A lower bound from overlapping impurity models for a C₁₄H₁₄ hydrocarbon with one hexagon in the Hubbard model

The molecule is C₁₄H₁₄, with the SMILES C=CC=C(C=C)C1=CC=CC(=C)C1=C. Its 14 carbons, numbered in that order, have one π orbital each, and the 14 bonds are 1–2–3–4–5–6, 7–8–9–10–11–12, 13–14, 4–7, 7–13 and 11–13. The Hamiltonian is H = −Σ tᵢⱼhᵢⱼ + U Σ nᵢ↑nᵢ↓, where hᵢⱼ = Σσ (c†ᵢσ cⱼσ + h.c.) hops along a bond. The hopping tᵢⱼ is 0.9 on 2–3, 4–5, 4–7, 7–13, 8–9, 10–11 and 11–13, and 1.1 on the other bonds, with U = 2.

We bound E₀, the lowest energy of this finite lattice model with 14 π electrons, by writing H as small impurity models plus free electrons.

Bounds are rounded outwards (lower ones down, upper ones up). Gaps and their percentages come from the printed numbers.

The Hückel levels are ±2.281, ±1.863, ±1.354, ±1.304, ±1.191, ±0.629 and ±0.347, so 14 free electrons close a shell below a gap of 0.694. The best determinant found, which breaks spin symmetry with |n↑ − n↓| up to 0.50, gives −10.996 and a matrix-product state of bond dimension 320 gives E₀ ≤ −12.102. The difference, 1.106, serves as the correlation energy.

Let P be the spin-summed density matrix of free electrons at a temperature τ. For τ = 0.5, the best of seven tried for single atoms, the chemical potential is 0.00 and the occupations, each rounded from its full value, are 1.98, 1.95, 1.88, 1.86, 1.83, 1.56, 1.33, 0.67, 0.44, 0.17, 0.14, 0.12, 0.05 and 0.02. In P, atom i is tied to just one other orbital, its bath fᵢ ∝ Σ Pᵢⱼcⱼ over j ≠ i. Since 2n↑n↓ = (n − 1)² + (n − 1), we take from H, for each atom, the two-orbital piece (nᵢ − 1)² − vΣσ(c†ᵢσfᵢσ + h.c.), with fᵢ normalized. What remains has no interaction, and the lowest energies of all the parts add up to a lower bound, although the fᵢ overlap. A piece's lowest energy is 0.5 − √(0.25 + 4v²). Below, fᵢ is row i of 100P, rounded and without its smallest entries; v is tuned; and the slack is the piece's mean in the trial state less its bound.

atom | fᵢ ∝ | v | energy ≥ | slack
1 | 71c₂ − 11c₄ + 3c₆ | 0.34 | −0.3441 | 0.048
2 | 71c₁ + 47c₃ − 6c₅ − 6c₇ | 0.67 | −0.9303 | 0.042
3 | 59c₄ + 47c₂ − 11c₆ − 9c₈ − 5c₁₃ + 3c₁₀ | 0.36 | −0.3766 | 0.084
4 | 59c₃ + 42c₅ + 40c₇ − 11c₁ − 7c₁₄ − 5c₉ | 0.51 | −0.6360 | 0.076
5 | 72c₆ + 42c₄ − 6c₂ − 6c₈ − 4c₁₃ | 0.62 | −0.8371 | 0.035
6 | 72c₅ − 11c₃ − 7c₇ + 3c₁ | 0.4 | −0.4434 | 0.030
7 | 60c₈ + 40c₄ + 40c₁₃ − 14c₁₀ − 7c₆ − 6c₂ − 4c₁₂ | 0.53 | −0.6721 | 0.075
8 | 60c₇ + 49c₉ − 12c₁₁ − 9c₃ − 8c₁₄ − 6c₅ | 0.41 | −0.4605 | 0.081
9 | 65c₁₀ + 49c₈ − 11c₁₃ − 10c₁₂ − 5c₄ | 0.51 | −0.6360 | 0.055
10 | 65c₉ + 44c₁₁ − 14c₇ − 4c₁₄ + 3c₃ | 0.4 | −0.4434 | 0.069
11 | 65c₁₂ + 44c₁₀ + 39c₁₃ − 12c₈ | 0.68 | −0.9490 | 0.058
12 | 65c₁₁ − 12c₁₄ − 10c₉ − 4c₇ | 0.31 | −0.2965 | 0.064
13 | 66c₁₄ + 40c₇ + 39c₁₁ − 11c₉ − 5c₃ − 4c₅ | 0.67 | −0.9303 | 0.055
14 | 66c₁₃ − 12c₁₂ − 8c₈ − 7c₄ − 4c₁₀ | 0.34 | −0.3441 | 0.060

The 14 pieces add up to at least −8.2994. H's one-body matrix less theirs has eigenvalues e = ±1.063, ±0.688, ±0.273, ±0.251, ±0.162, ±0.015 and ±0.0002, and the remainder is Σ e(n − 1) over those orbitals. With 14 electrons Σ e(n − 1) is at least −4.905, so E₀ ≥ −4.905 − 8.2994 = −13.2044. The 14 pieces' slacks add up to 0.832, which is 75% of the 1.1024 between this and the upper bound. The pieces take so much hopping that the gap at the Fermi level shrinks from 0.694 to almost nothing in the remainder.

With P unrounded, τ sets how far the baths reach. A piece can also be a bond with its baths (orthogonalized to it and each other), any one-body terms and tuned shares of U. Each bound is found and verified in about 0.2 s for atoms and 0.9 s for bonds, and gaps are shares of the correlation energy.

τ | neighbours' share of Σ Pᵢⱼ², i ≠ j | E₀ ≥ from 14 atoms | gap | E₀ ≥ from 14 bonds | gap
0.1 | 88% | −13.887 | 161% | −12.450 | 31%
0.2 | 91% | −13.546 | 131% | −12.483 | 34%
0.3 | 94% | −13.310 | 109% | −12.472 | 33%
0.5 | 97% | −13.188 | 98% | −12.404 | 27%
0.7 | 98% | −13.250 | 104% | −12.393 | 26%
1 | 99% | −13.401 | 117% | −12.413 | 28%
2 | 99.9% | −13.669 | 142% | −12.520 | 38%

Without baths, the bounds and gaps are −17.937 (528%) for atoms, −15.460 (304%) for bonds, −13.643 (139%) for triples and −12.709 (55%) for connected sets of four. At best, −12.393 ≤ E₀ ≤ −12.102. At other U, the best of those temperatures give:

U | best determinant | E₀ ≤ | τ | E₀ ≥ from atoms | gap | τ | E₀ ≥ from bonds | gap
0.5 | −16.186 | −16.260 | 0.2 | −16.425 | 223% | 0.1 | −16.289 | 39%
1 | −14.436 | −14.730 | 0.3 | −15.205 | 162% | 0.1 | −14.826 | 33%
4 | −6.593 | −8.400 | 1 | −10.112 | 95% | 1 | −8.825 | 24%
8 | −3.472 | −4.852 | 2 | −6.417 | 113% | 2 | −5.182 | 24%